Temple's bound for an excited level of H₁₀⁹⁺ as a decagon

Nuclei 1–10, each of charge 1, are fixed in order around a regular decagon of side 0.6 about the origin of the xy plane, with 1 on the x axis. An electron in ℝ³, at distances r₁, …, r₁₀ from them, has H = −½Δ − 1/r₁ − … − 1/r₁₀ in atomic units. We enclose the lowest level E that transforms like z under D₁₀h, about the centroid, from a trial function's mean ⟨H⟩ and variance σ².

Bounds are rounded outwards (lower ones down, upper ones up), and gaps come from the printed numbers. Each basis's ⟨H⟩ and Eckart's numerator are rounded up, and ρ and Eckart's denominator down.

The point group D₁₀h makes all 10 sites equivalent. The distances, which the sums use unrounded, are
site | to 1–10 | others' charge/distance, summed
1 | 0.6 (×2), 1.14 (×2), 1.57 (×2), 1.85 (×2), 1.94 | 7.96

All trial functions below have E's symmetry. If ρ is at most the next level of that symmetry, then ⟨(H−E)(H−ρ)⟩ ≥ 0, so E ≥ ⟨H⟩ − σ²/(ρ − ⟨H⟩) once ⟨H⟩ < ρ. Birman–Schwinger with N Sturmian shells on each of the 10 sites and a bounded tail certifies these floors under the first three such levels:
N | lowest | second | third | time
2 | −7.05 | −5.56 | −5.56 | 4 ms
4 | −5.56 | −3.31 | −3.04 | 8 ms
6 | −5.51 | −3.21 | −2.81 | 9 ms
8 | −5.50 | −3.20 | −2.79 | 10 ms
12 | −5.50 | −3.20 | −2.79 | 50 ms
20 | −5.497 | −3.193 | −2.780 | 0.8 s
So take ρ = −3.2.

Now give each site Gaussians with exponents 0.04×2.5ʲ, j = 0–16 for p, 0–7 for d and 2–5 for f, and keep their combinations of that symmetry; the interval integrals take 10 s. Temple uses the Ritz vector, and Lehmann's bound is Temple's maximized over the basis, which grows in j or in angular momentum, whichever gives the smaller σ². The split is the percentage of σ² within 0.06 of a site, from 0.06 to 0.6, and beyond 0.6 (uncertified).
basis | size | ⟨H⟩ | σ² ≤ | split | Temple | Lehmann | its gap/(−E)
p, j≤4 | 5 | −5.301 | 0.688 | <1/25/75 | −5.63 | −5.53 | 4.2%
pd, j≤4 | 10 | −5.4818 | 0.185 | 1/46/53 | −5.563 | −5.526 | 0.80%
pdf, j≤4 | 16 | −5.4935 | 0.0847 | 1/68/31 | −5.531 | −5.514 | 0.37%
pdf, j≤6 | 22 | −5.49632 | 0.0124 | 8/46/46 | −5.5018 | −5.5000 | 0.067%
pdf, j≤8 | 25 | −5.49636 | 0.00668 | 5/12/83 | −5.4993 | −5.4981 | 0.032%
pdf, j≤11 | 28 | −5.49636 | 0.00624 | <1/11/89 | −5.4991 | −5.4980 | 0.030%
pdf, j≤16 | 33 | −5.49636 | 0.00624 | <1/11/89 | −5.4991 | −5.4980 | 0.030%
In the last row Temple's bound is 0.00624/2.30 ≈ 0.0027 under ⟨H⟩, and doesn't beat the Sturmian floor −5.497.

In the row p, j≤4, Lehmann's vector cuts Temple's error, measured from −5.49636, 4.0-fold although only 74% of it is the wanted state; 26% is the last row's second Ritz state, at −3.19.

Leaving out some of the 33 functions moves the two unrounded bounds as follows:
left out | ⟨H⟩ rises by | Lehmann falls by
j>8 | 4.8×10⁻⁷ | 0.00015
exponents up to 0.1 | 5.5×10⁻⁶ | 2.7×10⁻⁵
d | 0.00041 | 0.0019
f | 0.011 | 0.0014

The second level's floor from N = 2, −5.56, is under E itself and can't serve as ρ. With ρ = −3.31 from N = 4, Temple's last gap would be 0.0029 in place of 0.0027. Lehmann's method with two levels under ρ = −2.78 gives E ≥ −5.4983, no gain. Its floor for the second level of this symmetry is no better than the Sturmian one, which, with the second Ritz value, puts that level in [−3.1930, −3.1912], which is [2.3033, 2.3058] above E. By Eckart's inequality, at most (⟨H⟩ − E)/(ρ − E) ≤ 0.00064/2.29 ≤ 0.00028 of the last Ritz vector's squared norm lies outside the true state. Altogether −5.497 ≤ E ≤ −5.49636.